Density-matrix bounds for the vinylacetylene radical cation (H₂CCHCCH⁺) as it twists about C1–C2, (5e, 6o)

The model geometry is planar Cs, with these bond lengths in Å: C1–C2 1.39; C2–C3 1.38; C3–C4 1.24; C1–H1 1.09; C1–H2 1.09; C2–H3 1.09; C4–H4 1.08. Angles: C2–C3–C4 180°, C3–C4–H4 180°, C3–C2–C1 122°, H3–C2–C1 120°, H1–C1–C2 120°, H2–C1–C2 121°. Dihedral: C3–C2–C1–H1 180°. From there the two halves turn rigidly about C1–C2, until the dihedral H1–C1–C2–C3 is θ = 180°, 160°, 140°, 125°, 110°, 100° and 90°. At each point H is the Coulomb Hamiltonian of 5 electrons in the 6 natural orbitals of a doublet CASSCF/6-31G solution, with 11 inner orbitals kept full. This finite model is defined by its integrals in double precision, and its lower bounds say nothing about the continuum.

Orbitals at 180° (main atomic weights):
1: π(C–C); C3 2p 40%, C2 2p 31%
2: in-plane π(C3–C4); C4 2p 51%, C3 2p 48%
3: π(C1–C2, C3–C4); C1 2p 44%, C4 2p 29%
4: in-plane π*(C3–C4); C4 2p 49%, C3 2p 49%
5: π*(C1–C2, C3–C4); C4 2p 46%, C1 2p 25%
6: π*(C1–C2, C2–C3); C2 2p 44%, C3 2p 28%

E(θ) is H's lowest doublet eigenvalue, in millihartree (mEh) from −153.345 hartree. The correlation energy will mean its depth below Φ, the high-spin determinant of these orbitals with most weight in that state. How do the lower bounds hold up along this path, and what do they prove about its shape?

Energy bounds are rounded outwards (lower ones down, upper ones up). The gaps and percentages that follow come from the printed numbers.

⟨H⟩ is linear in the one- and two-electron density matrices (the moments), so its minimum under conditions that every state obeys is a lower bound, here certified in interval arithmetic. The minimizing moments are called the optimum. With annihilators a, occupations n = a†a and their total N, ⟨B†B⟩ ≥ 0 for any linear combination B of monomials aa (D), a†a† (Q) or a†a (G). For aaa (T1) or a†aa (T2), the three-electron terms cancel in ⟨B†B + BB†⟩ ≥ 0. With S_z = S = 1/2, the sum rules are ⟨X(N↑ − 3)⟩ = ⟨X(N↓ − 2)⟩ = ⟨XS₊⟩ = 0 for X = 1 or a†a.

Full CI gives the trial state Ψ, which is numerically exact, so the gaps below are the lower bounds' own slack.
θ | natural occupations | weight of Φ | correlation energy | E ≤
180° | 1.93 1.93 0.99 0.07 0.06 0.02 | 0.91 | 85.2 | −84.805
160° | 1.93 1.93 0.99 0.07 0.06 0.02 | 0.91 | 85.0 | −81.219
140° | 1.93 1.92 1.00 0.07 0.06 0.02 | 0.92 | 83.6 | −71.312
125° | 1.93 1.92 1.00 0.07 0.06 0.02 | 0.92 | 81.8 | −60.868
110° | 1.93 1.92 1.00 0.07 0.07 0.02 | 0.92 | 80.3 | −50.386
100° | 1.93 1.92 1.00 0.07 0.07 0.02 | 0.92 | 79.9 | −45.613
90° | 1.93 1.91 1.00 0.07 0.07 0.02 | 0.92 | 79.9 | −43.903

Lower bounds, with each gap as a share of the correlation energy:
θ | DQ | DQG | DQG+T1 | DQG+T1+T2
180° | −314 (269%) | −93.18 (9.8%) | −87.76 (3.5%) | −85.443 (0.75%)
160° | −312 (272%) | −89.55 (9.8%) | −84.22 (3.5%) | −81.898 (0.80%)
140° | −305 (280%) | −79.43 (9.7%) | −74.47 (3.8%) | −72.081 (0.92%)
125° | −295 (286%) | −68.61 (9.5%) | −64.13 (4.0%) | −61.681 (0.99%)
110° | −285 (292%) | −57.55 (8.9%) | −53.55 (3.9%) | −51.162 (0.97%)
100° | −283 (297%) | −52.47 (8.6%) | −48.65 (3.8%) | −46.337 (0.91%)
90° | −282 (298%) | −50.65 (8.4%) | −46.88 (3.7%) | −44.590 (0.86%)
mean seconds | 0.4 | 0.6 | 1.0 | 6.7

Next is the DQG optimum, uncertified. An eigenvalue is the least value of a condition's mean square over B with coefficients of norm 1 (– if above −10⁻⁵).
θ | DQG gap | largest difference from Ψ's occupations | T1 eigenvalue | T2 eigenvalue | gap closed by T1
180° | 8.375 | 0.040 | −0.017 | −0.020 | 65%
160° | 8.331 | 0.034 | −0.016 | −0.020 | 64%
140° | 8.118 | 0.029 | −0.014 | −0.019 | 61%
125° | 7.742 | 0.026 | −0.014 | −0.019 | 58%
110° | 7.164 | 0.025 | −0.013 | −0.018 | 56%
100° | 6.857 | 0.024 | −0.012 | −0.018 | 56%
90° | 6.747 | 0.024 | −0.012 | −0.018 | 56%

At 180°, where the DQG gap is largest in mEh, Ψ has the leading weights |221000⟩ 0.913, |201200⟩ 0.022, |121010⟩ 0.018 (digits are occupations of that point's natural orbitals, in order). The DQG optimum violates T1, for example on orbitals 1 [π(C–C)], 3 [π(C1–C2, C3–C4)], 5 [π*(C1–C2, C3–C4)] and 6 [π*(C1–C2, C2–C3)]. Take B₁ = a₆↑a₅↑a₃↓ and B₂ = a₆↑a₃↑a₁↓ (braces are anticommutators).
rounded mean of | Ψ | DQG
{B₁†, B₁} = n₃↓n₅↑n₆↑ + (1−n₃↓)(1−n₅↑)(1−n₆↑) = 1 − n₃↓ − n₅↑ − n₆↑ + n₃↓n₅↑ + n₃↓n₆↑ + n₅↑n₆↑ | 0.944 | 0.930
{B₂†, B₂} = n₁↓n₃↑n₆↑ + (1−n₁↓)(1−n₃↑)(1−n₆↑) | 0.016 | 0.007
{B₁†, B₂} = [n₆↑ + (1−n₆↑)]a†₃↓a†₅↑a₃↑a₁↓ = a†₃↓a†₅↑a₃↑a₁↓ | 0.108 | 0.118
In the last column the cross term's size exceeds the Cauchy–Schwarz limit √(0.930×0.007) = 0.081. For B = B₁ − 6B₂, ⟨B†B + BB†⟩ = 0.930 + 36×0.007 − 12×0.118 = −0.234, against 0.224 in Ψ. Alone, this 2×2 block gives E ≥ −92.99, closing 2.3% of the gap.

That optimum also violates T2, for example on orbitals 1 [π(C–C)], 3 [π(C1–C2, C3–C4)] and 5 [π*(C1–C2, C3–C4)]. Take B₁ = a†₃↓a₃↑a₁↑ and B₂ = a†₁↓a₅↑a₁↑.
rounded mean of | Ψ | DQG
{B₁†, B₁} = n₁↑n₃↑(1−n₃↓) + (1−n₁↑)(1−n₃↑)n₃↓ = n₃↓ + n₁↑n₃↑ − n₁↑n₃↓ − n₃↑n₃↓ | 0.944 | 0.932
{B₂†, B₂} = n₁↑(1−n₁↓)n₅↑ + (1−n₁↑)n₁↓(1−n₅↑) | 0.017 | 0.010
{B₁†, B₂} = −[n₁↑ + (1−n₁↑)]a†₁↓a†₃↑a₅↑a₃↓ = −a†₁↓a†₃↑a₅↑a₃↓ | −0.108 | −0.118
In the last column the cross term's size exceeds the Cauchy–Schwarz limit √(0.932×0.010) = 0.097. For B = B₁ + 6B₂, ⟨B†B + BB†⟩ = 0.932 + 36×0.010 − 12×0.118 = −0.124, against 0.260 in Ψ. Alone, this 2×2 block gives E ≥ −93.10, closing 1.0% of the gap.

At 90°, Ψ has the leading weights |221000⟩ 0.923, |021200⟩ 0.021, |201020⟩ 0.021. The DQG optimum violates T1, for example on orbitals 1 [π(C3–C4)], 3 [C1 2p] and 4 [π*(C3–C4)]. For B = a₄↑a₃↑a₁↑, {B†, B} = n₁↑n₃↑n₄↑ + (1−n₁↑)(1−n₃↑)(1−n₄↑) = 1 − n₁↑ − n₃↑ − n₄↑ + n₁↑n₃↑ + n₁↑n₄↑ + n₃↑n₄↑ has the mean 0.001 in Ψ, but −0.005 in that optimum. Alone, this inequality, the better of two tried, gives E ≥ −50.40, closing 3.7% of the gap.

One point's lower bound and another's upper bound enclose E(90°) − E(180°), which the trial energies put at 40.902.
conditions | at least | at most | width over that
DQG | −50.65 − (−84.805) = 34.155 | −43.903 − (−93.18) = 49.277 | 37%
DQG+T1 | −46.88 − (−84.805) = 37.925 | −43.903 − (−87.76) = 43.857 | 15%
DQG+T1+T2 | −44.590 − (−84.805) = 40.215 | −43.903 − (−85.443) = 41.54 | 3.2%
DQG+T1 proves that 180° is the lowest of these points in this orbital space, whereas DQG cannot rule out 160°.